Gap of a valence-bond solid of spins 5/2 and 3

An infinite chain repeats the sites A, B, C, of spins 5/2, 5/2, 3. H = Σhᵢ has P(4) + P(5) on AB, P(7/2) + P(9/2) + P(11/2) on BC and P(7/2) + P(9/2) + P(11/2) on CA, where P(J) projects two neighbours on total spin J. Bound the bulk gap Δ.

All bounds are rounded outwards (lower ones down, upper ones up). The percentage width comes from the printed bounds, as does the percentage after “at least”, which is rounded down.

The ground state Ω has n = 2, 3, 3 spin-½ singlets on AB, BC, CA, which caps J at 3, 5/2, 5/2, and is unique by the AKLT argument. With x = Sᵢ·Sᵢ₊₁:
AB: J = 0, 1, 2, 3, 4, 5 has x = −35/4, −31/4, −23/4, −11/4, 5/4, 25/4, so h = −(4x + 35)(4x + 31)(4x + 23)(4x + 11)(8x − 55)/29030400
BC, CA: J = 1/2, 3/2, 5/2, 7/2, 9/2, 11/2 has x = −10, −17/2, −6, −5/2, 2, 15/2, so h = (x + 10)(2x + 17)(x + 6)(8x² − 86x + 215)/151200

Upper bounds. The single mode ΣuᵢSᵢᶻΩ is orthogonal to Ω. Sᵢᶻ raises a bond's total spin J by at most 1, so the bond costs K|uᵢ − uᵢ₊₁|², with K the product of the top J's probability, the mean squared matrix element and the first penalty. Correlations are ⟨SᵢᶻSⱼᶻ⟩ = (Sᵢ+1)(Sⱼ+1)/3 times −n/(n+2) for each bond between.
bond | J: probability | squared element | K | −n/(n+2)
AB | 0: 1/8, 1: 63/200, 2: 7/20, 3: 21/100 | 3 → 4: 20/21 | 1/5 | −1/2
BC | 1/2: 1/3, 3/2: 32/75, 5/2: 6/25 | 5/2 → 7/2: 10/7 | 12/35 | −3/5
CA | 1/2: 1/3, 3/2: 32/75, 5/2: 6/25 | 5/2 → 7/2: 10/7 | 12/35 | −3/5
For uᵢ = (−1)ⁱ a cell has energy 124/35 and squared norm 5512/123, so Δ ≤ 0.0791. Optimizing a plane wave that alters Ω's matrix-product tensors on 1, 2 sites (29, 164 parameters, 0.1 s) gives Δ ≤ 0.0785, 0.0528 at a phase per cell of π. On 1 site, waves with Sᶻ = 0, 1, 2 give 0.0785, 0.0785, 0.232.

On three sites the penalized spins of the two bonds overlap by 6j symbols. The lowest sectors of h₁ + h₂ with several states in which both bonds can be penalized:
sites | total spin | bond spins | overlaps | least nonzero level
ABC | 2 | 4,5 × 7/2,9/2 | [[13√2/42,√22/42], [√33/63,√3/126]] | 57624E⁴ − 230496E³ + 333494E² − 205996E + 45375 = 0, E = 0.5390
ABC | 3 | 4,5 × 7/2,9/2,11/2 | [[4√11/21,19√55/462,√66/154], [2√66/63,5√330/1386,√11/462]] | 0.2496
ABC | 4 | 4,5 × 7/2,9/2,11/2 | [[4/7,25√11/154,√6006/462], [2√26/21,5√286/462,1/√924]] | 0.06062
ABC | 5 | 4,5 × 7/2,9/2,11/2 | [[√26/42,25√154/462,√66/22], [√39/9,5√231/198,1/√99]] | (E − 1)(E − 2)(1764E² − 3528E + 1339) = 0, E = (42 − 5√17)/42
BCA | 1 | 7/2 × 7/2 | [[2/7]] | 5/7
BCA | 2 | 7/2,9/2 × 7/2,9/2 | [[38/63,4√11/63], [4√11/63,5/126]] | (98E² − 133E + 33)(98E² − 259E + 159) = 0, E = (19 − √97)/28
BCA | 3 | 7/2,9/2,11/2 × 7/2,9/2,11/2 | [[37/63,2√5/9,√6/21], [2√5/9,239/1386,√30/231], [√6/21,√30/231,1/462]] | (4116E³ − 9212E² + 5425E − 330)(4116E³ − 15484E² + 17969E − 6600) = 0, E = 0.06857
BCA | 4 | 7/2,9/2,11/2 × 7/2,9/2,11/2 | [[1/21,46√11/231,√6006/231], [46√11/231,191/462,√546/231], [√6006/231,√546/231,1/66]] | (E − 2)(588E² − 868E + 275)(588E² − 1484E + 891) = 0, E = (31 − 2√34)/42
CAB has the same least levels as ABC.
Over all sectors, listed or not, the nonzero levels are at least 0.0606 on ABC and CAB; 0.0685 on BCA. As H² ≥ Σ(hᵢ + hᵢ₊₁)² − Σhᵢ², and h² is at most its largest weight times h, H² ≥ γH holds with γ, set by AB, equal to 0.0606 + 0.0606 − 1, which is not positive.

Lower bounds. Let εₘ be the least nonzero level of m consecutive terms with open ends. Terms more than 1 apart commute, so their products are ≥ 0, and ‖h‖ ≤ 1. Squaring the block and adding its translates, as Knabe did, then gives Δ ≥ (mεₘ − 1)/(m − 1), which no length below makes positive. More flexibly, a semidefinite program makes Σᵢⱼhᵢhⱼ/(m − |i − j|) − γΣhᵢ/m + Y⊗1 − 1⊗Y ≥ 0 on the block, where Y acts on the excited states of m − 1 terms, within each total spin. Over all translates Y cancels and only distant products are missing, so H² ≥ γH and Δ ≥ γ.
m | largest matrix | εₘ ≥ | its total spin and sites | unknowns in Y | γ | seconds
2 | 6 | 0.0606 | 4, ABC | 8 | fails (≈ −0.87) | 0.1
3 | 28 | 0.0571 | 2, CABC | 195 | fails (≈ −0.094) | 0.5
4 | 141 | 0.0550 | 4, ABCAB | 5154 | 0.0331 | 42

What mattered at m = 4. Each version of that inequality is limited by a worst block state (uncertified), whose products at distance 0, 1, … add up to about the best γ, in units of its energy. With Y = 0 it has 16, 34, 34, 16% of its energy on successive terms, whereas Y forces equal shares, on average over where the block starts.
version | % of its energy in the leading parts of h | products by distance | γ
Y = 0 | AB(4): 27, BC(7/2): 26, CA(7/2): 26, BC(9/2): 8, the rest: 13 | 1.000, −1.373, 0.188, 0.005 | none
no products beyond distance 1 | AB(4): 25, BC(7/2): 23, CA(7/2): 23, BC(9/2): 10, the rest: 19 | 1.000, −1.321 | none
full | BC(7/2): 28, CA(7/2): 28, AB(4): 27, BC(9/2): 6, the rest: 11 | 1.0000, −1.1578, 0.1850, 0.0059 | 0.0331

So 0.0331 ≤ Δ ≤ 0.0528, a width of 37% of the upper bound. The bound from the best explicit u above is too high by at least 49%.